Valence bonds for a Heisenberg magnet on a graph of six sites and eight bonds

Site i has spin sᵢ and spin vector Sᵢ (ħ = 1). Enclose the lowest level E₀ of total spin 0, for
  (a) H = 4S₁·S₂ + 4S₁·S₃ + 3S₁·S₄ + 4S₂·S₃ + 3S₂·S₄ + 3S₃·S₄ + 3S₄·S₅ + 3S₅·S₆, with all spins 1/2
  (b) H = S₁·S₂ + S₁·S₃ − S₁·S₄ + S₂·S₃ − S₂·S₄ − S₃·S₄ + S₄·S₅ + 2S₅·S₆, with all spins 1/2
  (c) H = S₁·S₂ + S₁·S₃ + S₁·S₄ + S₂·S₃ + S₂·S₄ + S₃·S₄ + S₄·S₅ + S₅·S₆, with all spins 1/2
  (d) H = 5S₁·S₂ + 5S₁·S₃ + S₁·S₄ + 5S₂·S₃ + S₂·S₄ + S₃·S₄ + 3S₄·S₅ + 3S₅·S₆, with all spins 1/2

(a) Let (i j) be the singlet ↑ᵢ↓ⱼ − ↓ᵢ↑ⱼ. A basis is a = (1 2)(3 4)(5 6), b = (1 6)(2 3)(4 5), c = (1 2)(3 6)(4 5), d = (1 4)(2 3)(5 6), e = (1 6)(2 5)(3 4). The operator Tᵢⱼ = ½ − 2Sᵢ·Sⱼ is 1 minus the swap, and crossed bonds reduce by (1 3)(2 4) = (1 2)(3 4) + (1 4)(2 3). It turns a, b, c, d, e into
  T₁₂: 2a, −c, 2c, −a, −a
  T₁₃: a + d, b + c, b + c, a + d, −a − b − c − d
  T₁₄: −d, −d, a + b + c + d + e, 2d, a + b + c + d + e
  T₂₃: −d, 2b, −b, 2d, −b
  T₂₄: a + d, b + e, −a − b − d − e, a + d, b + e
  T₃₄: 2a, −e, −a, −a, 2e
  T₄₅: −c, 2b, 2c, −b, −b
  T₅₆: 2a, −d, −a, 2d, −a
Here H = 27/4 + K/2 with K = −4T₁₂ − 4T₁₃ − 3T₁₄ − 4T₂₃ − 3T₂₄ − 3T₃₄ − 3T₄₅ − 3T₅₆, and
  Ka = −27a + 3c
  Kb = −21b + 6d
  Kc = 6a − 21c
  Kd = 3b − 27d
  Ke = 8a + 5b + c + d − 12e

The characteristic polynomial is x⁵ + 108x⁴ + 4554x³ + 93528x² + 933849x + 3616812 = (x + 12)(x² + 48x + 549)². The lowest root is −24 − 3√3 ≈ −29.1962. Hence E₀ = −21/4 − 3√3/2 ≈ −7.8481. The best single pairing, (1 4)(2 3)(5 6), has −15/2, so resonance supplies about 4.4% of E₀.

(b) Here H = 3/4 + K/2 with K = −T₁₂ − T₁₃ + T₁₄ − T₂₃ + T₂₄ + T₃₄ − T₄₅ − 2T₅₆, and
  Ka = −4a + c
  Kb = −4b + d
  Kc = a − 4c
  Kd = b − 4d
  Ke = 5a + 5b + 2c + 2d + 4e

The characteristic polynomial is x⁵ + 12x⁴ + 30x³ − 136x² − 735x − 900 = (x − 4)(x + 3)²(x + 5)². The lowest root is −5. Hence E₀ = −7/4 = −1.75. The best single pairing, (1 4)(2 3)(5 6), has −3/2, so resonance supplies about 14% of E₀. An eigenvector is −a + c.

(c) Here H = 2 + K/2 with K = −T₁₂ − T₁₃ − T₁₄ − T₂₃ − T₂₄ − T₃₄ − T₄₅ − T₅₆, and
  Ka = −8a + c
  Kb = −6b + 2d
  Kc = 2a − 6c
  Kd = b − 8d
  Ke = 2a + b − 4e

The characteristic polynomial is x⁵ + 32x⁴ + 400x³ + 2440x² + 7268x + 8464 = (x + 4)(x² + 14x + 46)². The lowest root is −7 − √3 ≈ −8.7321. Hence E₀ = −3/2 − √3/2 ≈ −2.3660. The best single pairing, (1 4)(2 3)(5 6), has −9/4, so resonance supplies about 4.9% of E₀.

(d) Here H = 6 + K/2 with K = −5T₁₂ − 5T₁₃ − T₁₄ − 5T₂₃ − T₂₄ − T₃₄ − 3T₄₅ − 3T₅₆, and
  Ka = −24a + 3c
  Kb = −22b + 4d
  Kc = 4a − 22c
  Kd = 3b − 24d
  Ke = 12a + 11b + 4c + 4d − 4e

The characteristic polynomial is x⁵ + 96x⁴ + 3516x³ + 60064x² + 456144x + 1065024 = (x + 4)(x² + 46x + 516)². The lowest root is −23 − √13 ≈ −26.6056. Hence E₀ = −11/2 − √13/2 ≈ −7.3028. The best single pairing, (1 4)(2 3)(5 6), has −27/4, so resonance supplies about 7.6% of E₀.